Magnetization steps of spins 1 on a ring of 6 diamonds

All 18 sites have spin s = 1. H = Σ J Sᵢ·Sⱼ over 30 bonds:
J = 1 on the path 1–2–…–18, 1–3, 1–17, 1–18, 2–4, 4–6, 5–7, 7–9, 8–10, 10–12, 11–13, 13–15, 14–16, 16–18
Bound the lowest energy E(S) of each total spin. With M the total Sᶻ, which M are provably the ground state's in H − hM?

Bounds on E(S) are rounded outwards (lower ones down, upper ones up). Gaps, steps and percentages come from the printed numbers.

The polarized state has E(18) = 30×1 = 30. A magnon Σ uᵢS⁻ᵢ lowers this by ε if εuᵢ = Σⱼ J sⱼ(uᵢ − uⱼ). Here Σⱼ J sⱼ is 4 on {1,4,7,10,13,16} and 3 on {2,3,5,6,8,9,11,12,14,15,17,18}, which leads to ε(ε − 2)(ε − 4)⁷(ε − 6)(ε² − 6ε + 2)²(ε² − 6ε + 6)² = 0. The largest ε is 6. With each spin split into 2s spins 1/2, magnons are bosons whose hard cores and SᶻSᶻ repulsion (J > 0) only raise the energy, so E(18 − k) ≥ 30 − 6k, and ε is the saturation field. A mode with this ε has u = 2 on {1,4,7,10,13,16} and −1 on {2,3,5,6,8,9,11,12,14,15,17,18}.

For S = 6, split H − M into solvable pieces and their symmetry images, whose minima add up to a lower bound. S(A) sums the spins on the sites A, and a ⊗ b → c gives the sizes of two spins and of their sum. M′ is a piece's own M:
  0.5 S₁·S(2,3,17,18) is least at 1 ⊗ 4 → 3: 0.5×(−5) = −2.5 [6 images]
  0.25 S(1,2,3)² − 0.5M′ is least at spin 0: 0.25×0 − 0.5×0 = 0 [12 images]
Bonds in several pieces get their full J: 2×0.5 = 1 on 1–2, 2–3 (and bonds equivalent by symmetry). The pieces' fields total 2×0.5 = 1 on every site. Subtract the squares' s(s+1) terms, 18. The sum is −6×2.5 − 18 = −33, so at M = S, E(S) ≥ −33 + S.

A moment bound minimizes ⟨H⟩ requiring only ⟨O†O⟩ ≥ 0 for spin polynomials O of a given degree (at degree 3, scalars and vectors on connected sites), and that S² acts as S(S+1) in the moments used. From degree 2 it also uses two facts about a sector's lowest state: ⟨[H, Sᵢ·Sⱼ×Sₖ]⟩ = 0, and ⟨[O, [H, O]]⟩ ≥ 0 for O = Σ c Sᵢ·Sⱼ. At S = 6 the sizes are 10 (<0.1 s), 303 (0.5 s) and 642 (1 s) moments. Certified bounds on E(S), with the pieces retuned for each S:
S | multiplets | magnons ≥ | pieces ≥ | degree 1 ≥ | degree 2 ≥ | degree 3 ≥ | trial ≤
17 | 17 | 24.000 | 24.000 | 2.999 | 23.691 | 23.992 | 24.000
16 | 153 | 18.000 | 18.000 | −2.667 | 17.711 | 18.087 | 18.162
15 | 951 | 12.000 | 12.000 | −8.001 | 12.061 | 12.451 | 12.591
14 | 4539 | 6.000 | 6.000 | −13.001 | 6.742 | 7.153 | 7.329
13 | 17,595 | 0.000 | 0.000 | −17.667 | 1.757 | 2.182 | 2.381
12 | 57,324 | −6.000 | −6.000 | −22.001 | −2.893 | −2.464 | −2.256
11 | 160,548 | −12.000 | −10.000 | −26.001 | −7.206 | −6.785 | −6.568
10 | 392,598 | −18.000 | −14.000 | −29.667 | −11.179 | −10.781 | −10.565
9 | 847,382 | −24.000 | −18.000 | −33.001 | −14.809 | −14.450 | −14.242
8 | 1,626,322 | −30.000 | −22.000 | −36.001 | −18.093 | −17.789 | −17.597
7 | 2,787,966 | −36.000 | −25.000 | −35.917 | −21.019 | −20.788 | −20.628
6 | 4,276,350 | −42.000 | −27.000 | −35.666 | −23.476 | −23.385 | −23.366
5 | 5,860,206 | −48.000 | −28.000 | −35.246 | −23.923 | −23.543 | −23.311
4 | 7,131,024 | −54.000 | −29.000 | −34.658 | −24.143 | −23.606 | −23.191
3 | 7,596,144 | −60.000 | −30.000 | −33.899 | −24.169 | −23.586 | −23.081
2 | 6,857,307 | −66.000 | −31.000 | −32.965 | −24.007 | −23.476 | −22.989
1 | 4,805,595 | −72.000 | −32.000 | −31.834 | −23.659 | −23.277 | −22.941
0 | 1,730,787 | −78.000 | −33.000 | −30.001 | −23.137 | −22.955 | −22.869

Relative to the spectrum's width, about 30 + 23.366 = 53.366, the worst gaps to the trial energies are 103% for magnons (at S = 0), 19% for pieces (at S = 0), 39% for degree 1 (at S = 17), 2.0% for degree 2 (at S = 3) and 0.95% for degree 3 (at S = 3).

M = S is lowest wherever its trial energy − hS is below the lower bound − hS′ of every other spin S′. That proves these steps below saturation:
  M = 6 between h = −23.366 + 23.543 = 0.177 and −20.788 + 23.366 = 2.578
  M = 7 between h = −20.628 + 23.385 = 2.757 and −17.789 + 20.628 = 2.839
  M = 15 between h = 12.591 − 7.153 = 5.438 and 18.087 − 12.591 = 5.496
  M = 16 between h = 18.162 − 12.451 = 5.711 and 24 − 18.162 = 5.838
  M = 17 between h = 24 − 18.087 = 5.913 and 30 − 24 = 6
The widest of these, at 1/3 of the full M, spans 40% of the saturation field. With the upper and lower bounds swapped, the same test shows that S = 0 and 1 are never lowest at any h ≥ 0. The table leaves M = 2, 3, 4, 5, 8, 9, 10, 11, 12, 13 and 14 undecided.